Weighted clusters for the transverse-field Ising ferromagnet on the hyperhoneycomb lattice, J = (−1, −0.3), h = 0.8

Spins 1/2 with Pauli matrices X, Y, Z sit on the infinite hyperhoneycomb lattice (the three-coordinated net (10,3)-b). Its 3D cell has four sites (A1 to A4), and A2(0,1,0) is A2 shifted by (0,1,0) cells. Each cell's six bonds form two symmetry classes:
class 1, J₁ = −1: A1–A4, A2–A3 (making dimers)
class 2, J₂ = −0.3: A1–A2, A1–A2(0,1,0), A3–A4(0,0,−1), A3–A4(1,0,−1) (making chains)
H = Σ J ZᵢZⱼ − h Σ Xᵢ counts each bond once, with h = 0.8. Bound the ground-state energy per site, e.

Bounds are rounded outwards (lower ones down, upper ones up). Gaps and percentages come from the printed numbers.

Let z₁, z₂ be the means of ⟨ZZ⟩ over each class and x that of ⟨X⟩ over the sites. Then e = −0.5 z₁ − 0.3 z₂ − 0.8 x. A site's X term anticommutes with its half of its bonds, of norm 0.8. Their squares add, so e ≥ −√(0.8² + 0.8²) ≥ −1.1314.

Any state bounds e from above. These repeat a unit along the given cell vectors, perhaps with commuting or disjoint gates on top, so that interval arithmetic can evaluate them on the infinite lattice.
optimized unit | repeated by | e ≤
four unentangled spins | (1,0,0) (0,1,0) (0,0,1) | −1 + 10⁻⁶
four spins with 6 commuting gates exp(−iθSᶻSᶻ), one a bond, in local axes | (1,0,0) (0,1,0) (0,0,1) | −1.0130
one 16-site cluster | (2,−1,0) (1,1,−1) (0,2,0) | −1.0127
one 16-site cluster joined by four 4-site gates | (2,−1,0) (1,1,−1) (0,2,0) | −1.0139

For Anderson's cluster bound, spread one cell's total couplings, −2 for z₁, −1.2 for z₂ and −3.2 for x, over the matching terms in a cluster, to make an operator W. Averaged over its symmetry copies, ⟨W⟩ = 4e in the ground state, so e ≥ λ/4 for its lowest eigenvalue λ. The weights can be tuned, and other terms added with weights that cancel over equivalent places, since neither changes that average. These are six of 39 clusters tried with tuned weights, each the best trade-off of bound and simplicity in its size range, except V, picked as a weaker contrast:
I, a class-2 bond with three of its four neighbours: A1, A2, A3, A4, A1(0,−1,0)
II, a class-2 bond with its four neighbours and one further site: A1, A2, A3, A4, A1(0,−1,0), A2(0,1,0), A3(0,1,0)
III, A1 with its three neighbours and four further sites: A1, A4, A2, A2(0,1,0), A3, A3(0,1,0), A3(0,0,1), A3(−1,0,1)
IV, a class-1 bond with its four neighbours and four further sites: A1, A4, A2, A2(0,1,0), A3(0,0,1), A3(−1,0,1), A3, A2(0,0,1), A3(0,1,0), A2(−1,0,1)
V, a class-1 bond with its four neighbours and four further sites: A1, A4, A2, A2(0,1,0), A3(0,0,1), A3(−1,0,1), A1(0,1,0), A1(0,−1,0), A4(1,0,0), A4(−1,0,0)
VI, A1 with its three neighbours and eight further sites: A1, A4, A2, A2(0,1,0), A3, A3(0,1,0), A3(0,0,1), A3(−1,0,1), A1(0,1,0), A1(0,−1,0), A2(0,0,1), A2(−1,0,1)

The table has certified lower bounds on e, with the number of free weights in brackets. The gap is from a row's best bound to the best trial state's energy, relative to that energy's magnitude, 1.0139.
cluster | sites | bonds by class | equal weights | tuned weights | added pair terms | added three-site terms | gap | seconds
I | 5 | 2+2 | −1.0664 | −1.0357 (6) | −1.0317 (16) | −1.0315 (41) | 1.7% | 0.2
II | 7 | 3+3 | −1.0565 | −1.0266 (10) | −1.0243 (42) | −1.0239 (176) | 0.99% | 4
III | 8 | 3+4 | −1.0650 | −1.0240 (6) | −1.0215 (19) | −1.0213 (62) | 0.73% | 2
IV | 10 | 5+4 | −1.0462 | −1.0201 (3) | −1.0193 (8) | −1.0192 (22) | 0.52% | 1
V | 10 | 1+8 | −1.2133 | −1.0298 (3) | −1.0224 (8) | −1.0223 (22) | 0.83% | 3
VI | 12 | 5+6 | −1.0541 | −1.0185 (10) | −1.0172 (51) | not run | 0.33% | 16
On VI, tuned weights close 89% of the gap from −1.0541 and added pair terms 3.2%.

Number the sites of IV from 1 to 10. Each row's terms share its weight evenly.
for | terms | equal weight | mean in a ground state of that W | tuned weight
z₁ | 1–2 | −0.4 | 0.777 | −1.2
z₁ | 3–7, 4–9, 5–8, 6–10 | −1.6 | 0.619 | −0.8
z₂ | 1–3, 1–4, 2–5, 2–6 | −1.2 | 0.668 | −1.2
x | 1, 2 | −0.64 | 0.474 | −1.9
x | 3, 4, 5, 6 | −1.28 | 0.628 | −1
x | 7, 8, 9, 10 | −1.28 | 0.761 | −0.3
Equal weights let x be 0.474 on site 1 but 0.761 on the equivalent site 7. Tuning gives these two terms the weights −0.95 and −0.075, and both means become 0.616 in a mixture of the tuned W's lowest states. With these rounded weights, interval Cholesky factorization proves W ≥ −4.0810, so e ≥ −1.0203. The table's −1.0201 comes from a separate certificate, with the weights tuned to seven decimals.

The best lower bound is the table's entry for VI with added pair terms, whose certificate isn't printed. So −1.0172 ≤ e ≤ −1.0139, which is 0.0139 to 0.0172 below the unentangled state's −1. Quantum Monte Carlo on 1024 sites at temperature 1/10 gives an uncertified −1.0146 ± 0.0003.
uncertified mean | optimum of cluster VI | best trial state | difference × coefficient in e
z₁ | 0.7062 | 0.7258 | −0.0098
z₂ | 0.6104 | 0.6481 | −0.0113
x | 0.6011 | 0.5708 | 0.0242
The last column adds up to 0.0031, which differs from cluster VI's gap of 0.0033 owing to rounding.

Retuning cluster IV, without added terms, at other values of h gives these bounds, beside its uncertified means:
h | e ≥ | z₁ | z₂ | x
0.2 | −0.8126 | 0.98 | 0.98 | 0.13
0.4 | −0.8510 | 0.94 | 0.93 | 0.26
0.6 | −0.9178 | 0.85 | 0.82 | 0.41
1 | −1.1625 | 0.53 | 0.36 | 0.79
1.2 | −1.3302 | 0.42 | 0.23 | 0.87
1.6 | −1.6949 | 0.31 | 0.13 | 0.94
Used as a trial state at another h, the original ground state has energy e + (−x)(h − 0.8), which can't be below that row's bound. Since e ≤ −1.0139, h = 1 gives x ≤ (−1.1625 + 1.0139)/(−0.2) ≤ 0.743 and h = 0.6 gives x ≥ (−0.9178 + 1.0139)/0.2 ≥ 0.480.